Exactly solvable pieces for the mixed-spin (3/2, 2) Heisenberg model on the two-sublattice square-hexagon-dodecagon lattice, J = (1, 1, 1)

Spins 3/2 (A sites) and 2 (B sites) sit on the infinite square-hexagon-dodecagon lattice (4.6.12). Its 2D cell has twelve sites (A1 to A6, B1 to B6), and B5(0,1) is B5 shifted by (0,1) cells. Each cell's 18 bonds form three symmetry classes:
class 1, J₁ = 1: A1–B2, A2–B1, A3–B3, A4–B4, A5–B6, A6–B5 (making dimers)
class 2, J₂ = 1: A1–B1, A2–B2, A3–B5, A4–B6, A5–B4, A6–B3 (making dimers)
class 3, J₃ = 1: A1–B3, A2–B5(0,1), A3–B4, A4–B2, A5–B1(1,−1), A6–B6(−1,0) (making dimers)
H = Σ J Sᵢ·Sⱼ counts each bond once, with ħ = 1. Bound the ground-state energy per site, e.

Decimal bounds are rounded outwards (lower ones down, upper ones up). Gaps and percentages come from the printed numbers.

Let cₖ be the mean of ⟨S·S⟩ over class k. The classes have 1/2, 1/2 and 1/2 bonds per site, so e = (1/2)c₁ + (1/2)c₂ + (1/2)c₃. An operator inequality on a small piece, averaged over its symmetry copies, constrains c₁, c₂ and c₃ in any state. Minimizing e under such constraints gives a lower bound. A piece's sites are numbered as listed, and a sum of spins shares its letter with its quantum number.

Single bonds allow −9/2 ≤ c₁, c₂, c₃ ≤ 3 for spins 3/2 and 2, so e ≥ −27/4, with the optimum c = (−9/2, −9/2, −9/2).

Stars.
(a) On the three-arm star {A1, B1, B2, B3}, K = S₂+S₃+S₄ and T = S₁+K give S₁·K = (1/2)T(T+1) − (1/2)K(K+1) − 15/8, with minimum −21/2 at (K, T) = (6, 9/2) (next −9 at (5, 7/2), then −15/2 at (4, 5/2)). Its bonds 1–3 (class 1), 1–2 (class 2) and 1–4 (class 3) give c₁ + c₂ + c₃ ≥ −21/2, which the last optimum's −27/2 violates.
By (a), e = (1/2)(c₁ + c₂ + c₃) ≥ −21/4, now at c = (−3, −3, −9/2).

Complete multipartite pieces.
(b) On the square {A1, A2, B1, B2} (opposite corners first), K = S₁+S₂, L = S₃+S₄ and T = K+L give K·L = (1/2)T(T+1) − (1/2)L(L+1) − (1/2)K(K+1), with minimum −15 at (K, L, T) = (3, 4, 1) (next −13 at (3, 4, 2)). Its bonds 1–4, 2–3 (class 1) and 1–3, 2–4 (class 2) give 2c₁ + 2c₂ ≥ −15, which the last optimum's −12 satisfies.
They gain nothing, as c = (−3, −3, −9/2) still satisfies the one inequality kept for these pieces.

Trial states give upper bounds.
Put B1, B2, B3, B4, B5 and B6 down and A1, A2, A3, A4, A5 and A6 up in every cell. Then 6 of 6, 6 of 6 and 6 of 6 bonds are antiparallel, so c = (−3, −3, −3) and e ≤ −9/2 = −4.5.
On each antiparallel bond, with i up and j down, now apply exp(−2iθ SˣᵢSʸⱼ), and write s = sin θ, u = cos θ. These gates commute, and a partner of spin S shortens a site's mean spin by u^(2S). Summing 2S over a site's partners gives m = 12 (A1, A2, A3, A4, A5, A6) and 9 (B1, B2, B3, B4, B5, B6). With g = uᵐ⁻¹, a gated bond's ⟨S·S⟩ is multiplied by gᵢgⱼ + s(gᵢ + gⱼ):
  c₁ = −3u¹⁹ − 3su⁸ − 3su¹¹
  c₂ = −3u¹⁹ − 3su⁸ − 3su¹¹
  c₃ = −3u¹⁹ − 3su⁸ − 3su¹¹
At s = 0.1, c ≈ (−3.29886, −3.29886, −3.29886) and e ≤ −4.9482.
Or isolate the squares {A1, A2, B1, B2}, {A3, A6, B3, B5} and {A4, A5, B4, B6}, repeated in every cell. Rotation-averaged ground states make all other bonds vanish. On {A1, A2, B1, B2}, the levels are those of (b). So e ≤ (−3 × 15)/12 = −15/4 = −3.75.

Each row keeps the pieces above it, except in the last column. Gaps run from the exact fractions above to the −4.9482 of the gated state, relative to its magnitude.
pieces added | inequalities kept for these pieces (the strongest for each left side) | e ≥ | gap | e ≥ from these and single bonds
single bonds | 6 | −6.7500 | 36% | −6.7500
stars | 4 | −5.2500 | 6.1% | −5.2500
complete multipartite pieces | 1 | −5.2500 | 6.1% | −6.0000
The last column also rests on:
  for complete multipartite pieces, e = (1/2)c₃ + (1/4)(2c₁ + 2c₂) ≥ −9/4 − 15/4 = −6
Of the inequalities kept in all rows together, three aren't printed above, as no bound in the table needs them.

So −5.2500 ≤ e ≤ −4.9482. With e ≤ −4.9482, the inequalities above force c₁ ≤ −0.896; c₂ ≤ −0.896; c₃ ≤ −2.396.

Varying J₂ alone also uses:
  c₁ + c₃ ≥ −15/2, from equal weights on the two-arm star {A1, B2, B3}
The bound is then a broken line:
J₂ | optimal c | e ≥
0 to 1 | (−3, −3, −9/2) | −15/4 − (3/2)J₂
1 to 2 | (−3, −9/2, −3) | −3 − (9/4)J₂